The one-dimensional soft-Coulomb model of [He–H–H–H–H]²⁺

Four electrons on a continuous line repel by w(r) = 1/√(r² + 0.25), in atomic units. Fixed nuclei of charges 2, 1, 1, 1 and 1 at x = −5.5, −3, 0, 1.5 and 5.5 attract each with v(x) = −2/√((x + 5.5)² + 0.25) − 1/√((x + 3)² + 0.25) − 1/√(x² + 0.25) − 1/√((x − 1.5)² + 0.25) − 1/√((x − 5.5)² + 0.25). E is the lowest singlet, and E′ the lowest triplet. Nuclear repulsion is not included.

Bounds, including those on v and orbital energies, are rounded outwards (lower ones down, upper ones up). Gaps come from the printed numbers.

Cutting the line at ±12 with Neumann conditions can only lower E, and v ≥ −0.633 outside. With one, two, three or four electrons out there, their repulsion dropped and the rest bounded as below, the energy is at least −8.455 − 0.633 = −9.088, −6.282 − 2 × 0.633 = −7.548, −3.527 − 3 × 0.633 = −5.426 or −4 × 0.633 = −2.532. So a lower bound for |x| < 12 holds on the whole line, up to −9.088.

At the nuclei, v(−5.5) = −4 − 1/√6.5 − 1/√30.5 − 1/√49.25 − 1/√121.25 = −4.807, v(−3) = −2/√6.5 − 2 − 1/√9.25 − 1/√20.5 − 1/√72.5 = −3.452, v(0) = −2/√30.5 − 1/√9.25 − 2 − 1/√2.5 − 1/√30.5 = −3.504, v(1.5) = −2/√49.25 − 1/√20.5 − 1/√2.5 − 2 − 1/√16.25 = −3.386 and v(5.5) = −2/√121.25 − 1/√72.5 − 1/√30.5 − 1/√16.25 − 2 = −2.728. Inside the cuts, orbitals 1 to 5 have energies of at least −3.527, −2.930, −2.679, −2.200, −1.933. Dropping w gives E ≥ −2 × 3.527 − 2 × 2.930 = −12.914.

A preliminary trial state gives E ≤ −9.98. Bazley's inequality w ≥ P[P(w + c)⁻¹P]⁻¹P − c holds for any projection P and shift c > 0. If P keeps the orbital products with energy under the cutoff −9.98 + 6c, all others stay at or above −9.98, and a finite matrix gives the bound. Projected singly, the pairs in the orbitals (1,1,2,2), even or odd under exchange, would trade means for harmonic means:
pair | number | ⟨w⟩ | 1/⟨1/(w + 0.1)⟩ − 0.1
(1,1) even | 1 | 1.337 | 1.141
(1,2) odd | 3 | 0.181 − 0.001 ≈ 0.180 | 0.173
(1,2) even | 1 | 0.181 + 0.001 ≈ 0.182 | 0.173
(2,2) even | 1 | 1.096 | 0.844
First order is about −12.914 + 1.337 + 3 × 0.180 + 0.182 + 1.096 ≈ −9.759. The cutoff −9.38 keeps 184 singlets and gives −10.080. The best trial state's main configurations in the first eight orbitals have these uncertified weights.
orbitals | energy | in that matrix's lowest state | in the best trial state
(1,1,2,2) | −2 × 3.527 − 2 × 2.930 = −12.914 | 0.7696 | 0.7063
(1,1,2,5) | −2 × 3.527 − 2.930 − 1.933 = −11.917 | 0.0698 | 0.0891
(1,2,2,3) | −3.527 − 2 × 2.930 − 2.679 = −12.066 | 0.0372 | 0.0565
(1,1,4,4) | −2 × 3.527 − 2 × 2.200 = −11.454 | 0.0250 | 0.0267
(1,1,2,4) | −2 × 3.527 − 2.930 − 2.200 = −12.184 | 0.0159 | 0.0159
(1,1,2,3) | −2 × 3.527 − 2.930 − 2.679 = −12.663 | 0.0177 | 0.0151
(1,2,3,5) | −3.527 − 2.930 − 2.679 − 1.933 = −11.069 | 0.0052 | 0.0138
all others | – | 0.0596 | 0.0766

Rayleigh–Ritz with walls at ±12 gives upper bounds, and gaps are relative to w's effect, 2.90.
c | cutoff | Neumann states | lower | upper | gap | time
0.1 | −9.38 | 184 | −10.080 | −9.996 | 2.9% | 0.27 s
0.3 | −8.18 | 550 | −10.052 | −10.007 | 1.6% | 0.66 s
0.5 | −6.98 | 1343 | −10.037 | −10.011 | 0.90% | 2.2 s
So −10.037 ≤ E ≤ −10.011. Removing electrons in turn (the least spin is lowest, by Lieb–Mattis) leaves [He–H–H–H–H]³⁺ in [−8.448, −8.432], costing 1.563 to 1.605, then [He–H–H–H–H]⁴⁺ in [−6.28180, −6.28179], costing 2.15020 to 2.16621, then [He–H–H–H–H]⁵⁺ in [−3.52651, −3.52650], costing 2.75528 to 2.75530.

The same method encloses the other state.
state | bound without w (inside the cuts) | main orbitals and weight | lower | upper | minus E
lowest triplet | −12.663 | (1,1,2,5), 70% | −9.976 | −9.942 | [0.035, 0.095]

Moving the five nuclei gives:
spacings | nuclear repulsion | that plus E | E′ − E (≥ 0 by Lieb–Mattis)
1.5, 2, 0.5, 3 | 5.6960 | [−6.812, −6.779] | [0.308, 0.375]
2, 2.5, 1, 3.5 | 4.2116 | [−6.876, −6.828] | [0.147, 0.226]
2.5, 3, 1.5, 4 | 3.3419 | [−6.696, −6.669] | [0.035, 0.095]
3, 3.5, 2, 4.5 | 2.7761 | [−6.575, −6.510] | [0, 0.087]
4, 4.5, 3, 5.5 | 2.0805 | [−6.436, −6.362] | [0, 0.087]
So along this path the total has a local minimum between (1.5, 2, 0.5, 3) and (2.5, 3, 1.5, 4).